A ground-state bootstrap for a spin-½ chain with XXZ, YYX, YY and ZZ terms

Each site n ∈ ℤ has a spin ½, with Pauli matrices Xₙ, Yₙ, Zₙ, and

H = Σₙ [−XₙXₙ₊₁Zₙ₊₂ − 0.5 YₙYₙ₊₁Xₙ₊₂ + YₙYₙ₊₁ + ZₙZₙ₊₁].

Without a trial state, bound ⟨YₙYₙ₊₁⟩ and the energy per site, e, in every translation-invariant ground state.

Bounds are rounded outwards (lower ones down, upper ones up). Widths and percentages come from the printed bounds.

A ground state is stationary and no local operator A can lower its energy, so ⟨[H, A]⟩ = 0 and ⟨A†[H, A]⟩ ≥ 0. Here

[H, Xₙ] = 2i(−Yₙ₋₁Zₙ + Zₙ₋₁Yₙ + YₙZₙ₊₁ − ZₙYₙ₊₁ − Xₙ₋₂Xₙ₋₁Yₙ + 0.5Yₙ₋₁ZₙXₙ₊₁ + 0.5ZₙYₙ₊₁Xₙ₊₂),
[H, Yₙ] = 2i(−Zₙ₋₁Xₙ − XₙZₙ₊₁ + Xₙ₋₂Xₙ₋₁Xₙ − 0.5Yₙ₋₂Yₙ₋₁Zₙ − Xₙ₋₁ZₙZₙ₊₁ − ZₙXₙ₊₁Zₙ₊₂),
[H, Zₙ] = 2i(Yₙ₋₁Xₙ + XₙYₙ₊₁ + 0.5Yₙ₋₂Yₙ₋₁Yₙ + Xₙ₋₁YₙZₙ₊₁ − 0.5Yₙ₋₁XₙXₙ₊₁ − 0.5XₙYₙ₊₁Xₙ₊₂ + YₙXₙ₊₁Zₙ₊₂).

A semidefinite program over locally translation-invariant density matrices on four spins gives only ⟨YₙYₙ₊₁⟩ ≥ −1. Each line adds one equation, or the real part of one inequality, rescaled and with its strings translated to the origin. It was picked for its gain and brevity, from up to 12 violated ones tried at that step. Its value at the previous optimum and the program's new bound follow.
- A = 2Y₁ − iZ₁ − iZ₁X₂: ⟨4Z₁ + 4X₁Z₂ + 3Y₁Y₂ − 10Z₁Z₂ + 6X₁Z₃ + 15X₁X₂Z₃ + 3Y₁Y₂X₃ + 2Y₁Y₂X₄ + Y₁Y₂X₃X₄⟩ ≥ 0 (was −3.00), and now ⟨YₙYₙ₊₁⟩ ≥ −0.989.
- A = Z₁Y₂: ⟨X₁X₃ − 2Y₁X₂Y₃ + 2Z₁X₂Z₃ − Y₁Y₂Y₃Y₄ + 2Z₁Z₂X₃Z₄⟩ = 0 (was −1.00), and now ⟨YₙYₙ₊₁⟩ ≥ −0.985.
- A = Y₁Z₂: ⟨X₁X₂ + 2X₁Z₂ − Y₁Y₃ − 2Y₁X₂Y₃ + 2Z₁X₂Z₃ − 2X₁X₂X₃Z₄ + Y₁X₂Y₃X₄ − 2Y₁Y₂X₃Z₄ + Y₁Y₂Z₃Z₄⟩ = 0 (was −1.83), and now ⟨YₙYₙ₊₁⟩ ≥ −0.955.
- A = Y₁: ⟨2X₁Z₂ + 2Z₁X₂ − 2X₁X₂X₃ + 2X₁Z₂Z₃ + Y₁Y₂Z₃ + 2Z₁X₂Z₃⟩ = 0 (was 0.35), and now ⟨YₙYₙ₊₁⟩ ≥ −0.930.

Starting afresh from ⟨YₙYₙ₊₁⟩ ≤ 1:
- A = X₁ − X₂ + iZ₁Y₂: ⟨X₁ + 4X₁X₂ − 8Y₁Y₂ − 8Z₁Z₂ − 2Y₁Y₃ − 2Z₁Z₃ − X₁X₂X₃ + 3X₁X₂Z₃ + 3Y₁Y₂X₃ + Z₁Z₂X₃⟩ ≥ 4 (was −10.00), and now ⟨YₙYₙ₊₁⟩ ≤ 0.498.
- A = Z₁ + Z₂ − 2Z₁Z₂: ⟨2X₁X₂ + 12Y₁Y₂ + X₁X₂X₃ − 12X₁X₂Z₃ − Y₁X₂Y₃ − 7Y₁Y₂X₃ − 2Y₁Y₂Z₃ − 4Z₁Y₂Y₃ + 2Y₁Y₂X₃Z₄ + 4Z₁X₂X₃Z₄ + 2Z₁Y₂Y₃X₄⟩ ≤ 0 (was 1.88), and now ⟨YₙYₙ₊₁⟩ ≤ 0.482.
- A = X₁ − 2X₂ + 2iZ₁Y₂: ⟨2X₁ + 12X₁X₂ − 22Y₁Y₂ − 22Z₁Z₂ − 4Y₁Y₃ − 8Z₁Z₃ − 4X₁X₂X₃ + 9X₁X₂Z₃ + 9Y₁Y₂X₃ + 2Z₁Z₂X₃⟩ ≥ 12 (was 11.15), and now ⟨YₙYₙ₊₁⟩ ≤ 0.459.
- A = Y₁X₂: ⟨2Z₁ − Z₁X₂ + 2Z₁Z₃ − 2Y₁Y₂Z₃ + 2Y₁Z₂Y₃ + 2Z₁X₂X₃ − 2X₁X₂X₃X₄ + Y₁Y₂Z₃X₄ − Y₁Z₂Y₃X₄⟩ = 0 (was −0.94), and now ⟨YₙYₙ₊₁⟩ ≤ 0.441.

Starting afresh from e ≤ 1.788:
- A = X₁ − X₂ + iZ₁Y₂: ⟨X₁ + 4X₁X₂ − 8Y₁Y₂ − 8Z₁Z₂ − 2Y₁Y₃ − 2Z₁Z₃ − X₁X₂X₃ + 3X₁X₂Z₃ + 3Y₁Y₂X₃ + Z₁Z₂X₃⟩ ≥ 4 (was −14.93), and now e ≤ 0.106.
- A = 2X₁Y₂ − Y₁X₂: ⟨8X₁X₂ + 20Y₁Y₂ + 20Z₁Z₂ − 16Z₁Z₃ − 4X₁X₂X₃ − 36X₁X₂Z₃ − 7Y₁Y₂X₃ − 8Y₁Y₂Z₃ + 8X₁X₂Z₄⟩ ≤ 0 (was 25.32), and now e ≤ −0.015.
- A = Y₂ + iZ₁X₂: ⟨2Y₁Y₂ + 4Z₁Z₂ + 2Z₁Z₃ − 4X₁X₂Z₃ − Y₁X₂Y₃ − 2Y₁Y₂X₃ + 2Y₁Y₂Z₃⟩ ≤ −2 (was 0.59), and now e ≤ −0.177.

The state may be averaged over complex conjugation and over the Pauli strings that commute with H, which settles many equations. With the remaining ones that fit the window (for single strings A within it), and the inequalities of all A on k adjacent spins, the bounds are as follows. Widths are those of e, relative to the estimate |e| ≈ 1.56085 from the trial state below.

spins | k | equations | ⟨YₙYₙ₊₁⟩ | e | width / |e| | time
3 | 1 | 1 | −1 to 0.844 | −2.105 to 0.102 | 141% | 0.06 s
4 | 2 | 5 | −0.913 to 0.204 | −1.693 to −0.585 | 71% | 0.2 s
5 | 3 | 22 | −0.728 to −0.208 | −1.6399 to −1.120 | 33% | 2 s
6 | 3 | 92 | −0.696 to −0.262 | −1.607 to −1.169 | 28% | 28 s

A matrix-product state of bond dimension 32 has ⟨YₙYₙ₊₁⟩ = −0.5822 and proves e ≤ −1.56085. On five spins:

conditions | ⟨YₙYₙ₊₁⟩
equations only | −0.858 to 0.902
equations, k = 1 | −0.858 to 0.512
equations, k = 2 | −0.810 to 0.075
equations, k = 3 | −0.728 to −0.208
e ≤ −1.56085 only | −0.868 to −0.372
equations, k = 3, e ≤ −1.56085 | −0.703 to −0.456

On five spins positivity alone gives e ≥ −1.6505, and commutators raise that to −1.6399, closing about 12% of its gap to −1.56085. Without a trial state, the best bounds are −0.696 ≤ ⟨YₙYₙ₊₁⟩ ≤ −0.262 and −1.607 ≤ e ≤ −1.169. They come from the first table's row for six spins. The programs' certificates are not printed.